How strongly is ⁶³Cu⁺–⁴He bound?

Let ρ = r/(2 Å) > 0 be the scaled separation in ⁶³Cu⁺–⁴He, and u = 1/ρ. At rotational quantum number J, in cm⁻¹,

H = −B d²/dρ² + BJ(J + 1)u² + V, B = 1.12, V = −748u⁴ − 3u⁶ − 4006u⁸ + 8014u¹⁰ − 5052u¹² + 1123u¹⁴.

B belongs to the reduced mass 3.763 daltons. V was fitted to counterpoise-corrected CCSD(T) energies in a diffuse triple-zeta basis from 1.7 to 6.3 Å (rms error 0.2% of the depth), so its coefficients are not the true long-range constants. The rounded numbers define H, whose continuum starts at 0.

Bound the lowest energy E at J = 0, and find the highest J at which H has a negative eigenvalue. All claims are about this model, not about experiment.

Bounds, including the tabulated min U and any figure marked "at least" or "at most", are rounded outwards (lower ones down, upper ones up). The percentages below come from the printed numbers.

V is lowest at u = 0.9927 (r = 2.015 Å), so E ≥ −672.7. The harmonic quantum there is 228.6. For any W(u), H = B(−d/dρ + W)(d/dρ + W) + U at J = 0, with U = V − 1.12(W² + u² dW/du), so E ≥ min U. The wall 1123u¹⁴ keeps U bounded below only if W has degree at most 7, with a top coefficient of at most 31.7 in size. With a constant and one power, the bounds and their slack (the distance to the best upper bound below, −563.558) are:

W | min U | slack/zero-point energy (109)
24 − 25u | −646 | 76%
23.5 − 25u² | −620 | 52%
23 − 25u³ | −594 | 28%
22.52 − 25.7u⁴ | −568.4 | 4.4%
16.4 − 18.9u⁵ | −580 | 15%
11.6 − 13.6u⁶ | −594 | 28%
8.1 − 9.6u⁷ | −608 | 41%

The best of these has U ≈ −568.008 + 548.431u⁴ + 115.136u⁵ − 3.000u⁶ − 4745.749u⁸ + 8014.000u¹⁰ − 5052.000u¹² + 1123.000u¹⁴, with minima −568.01 at u = 0, −568.33 at u = 0.99 and −565.64 at u = 1.18. Each row below adds the power for which the search found the highest bound (the time is for its last solution alone):

added | W | min U | slack | time
u | 22.314 + 0.92u − 26.18u⁴ | −567.3 | 3.4% | 300 ms
u² | −13.9083 + 114.3598u − 96.807u² − 6.6865u⁴ | −563.71 | 0.14% | 300 ms
u⁷ | −22.4232 + 142.3862u − 123.4796u² + 1.5837u⁴ − 1.1119u⁷ | −563.69 | 0.12% | 200 ms
u⁵ | 22.3864 − 61.78815u + 159.23006u² − 301.5289u⁴ + 203.5842u⁵ − 24.9364u⁷ | −563.639 | 0.074% | 200 ms
u³ | 21.55042 − 19.2356u − 27.1065u² + 329.6686u³ − 579.6038u⁴ + 302.4736u⁵ − 30.7987u⁷ | −563.633 | 0.069% | 200 ms
u⁶ | −21.97978 + 443.1542u − 1764.28073u² + 3573.7045u³ − 3907.01205u⁴ + 2170.60234u⁵ − 513.91929u⁶ + 16.67676u⁷ | −563.608 | 0.046% | 300 ms

From above, ρ^102 exp(−98.3ρ) has ⟨uⁿ⟩ = 196.6ⁿ(204 − n)!/204!. Its kinetic energy is 53.31 and ⟨V⟩ = −664.60 − 2.59 − 3425.24 + 6929.56 − 4509.49 + 1056.52, so E ≤ −562.5. With the same exponential, Ritz's method gives −563.541 with ρ^101 to ρ^104 and −563.558 with ρ^99 to ρ^108. The dissociation energy of ⁶³Cu⁺–⁴He thus lies in [563.558, 563.608] cm⁻¹, at least 83.7% of the well's depth. The harmonic level, min V plus half the quantum or −558.4, is too high by at least 5.1.

Rotation unbinds the pair once 1.12J(J + 1) + U/u² ≥ 0 everywhere. With W = 0, V/u² ≥ −733.2, which rules out J ≥ 26. With W = 21.2u − 29.5u⁴,

U/u² ≈ −527.12 − 748.00u² + 1533.06u³ − 3.00u⁴ − 4980.68u⁶ + 8014.00u⁸ − 5052.00u¹⁰ + 1123.00u¹² ≥ −659.22,

and 1.12·24·25 = 672 rules out J ≥ 24. At J = 23, 60 powers of ρ give an energy of at most −26.0. So the last bound rotational level of ⁶³Cu⁺–⁴He has J = 23.

Gaps and ratios use the printed bounds unless stated. Intermediate decimals and uncertified values are each rounded from full precision. The final lower bound is that of the W with 8 adjustable terms.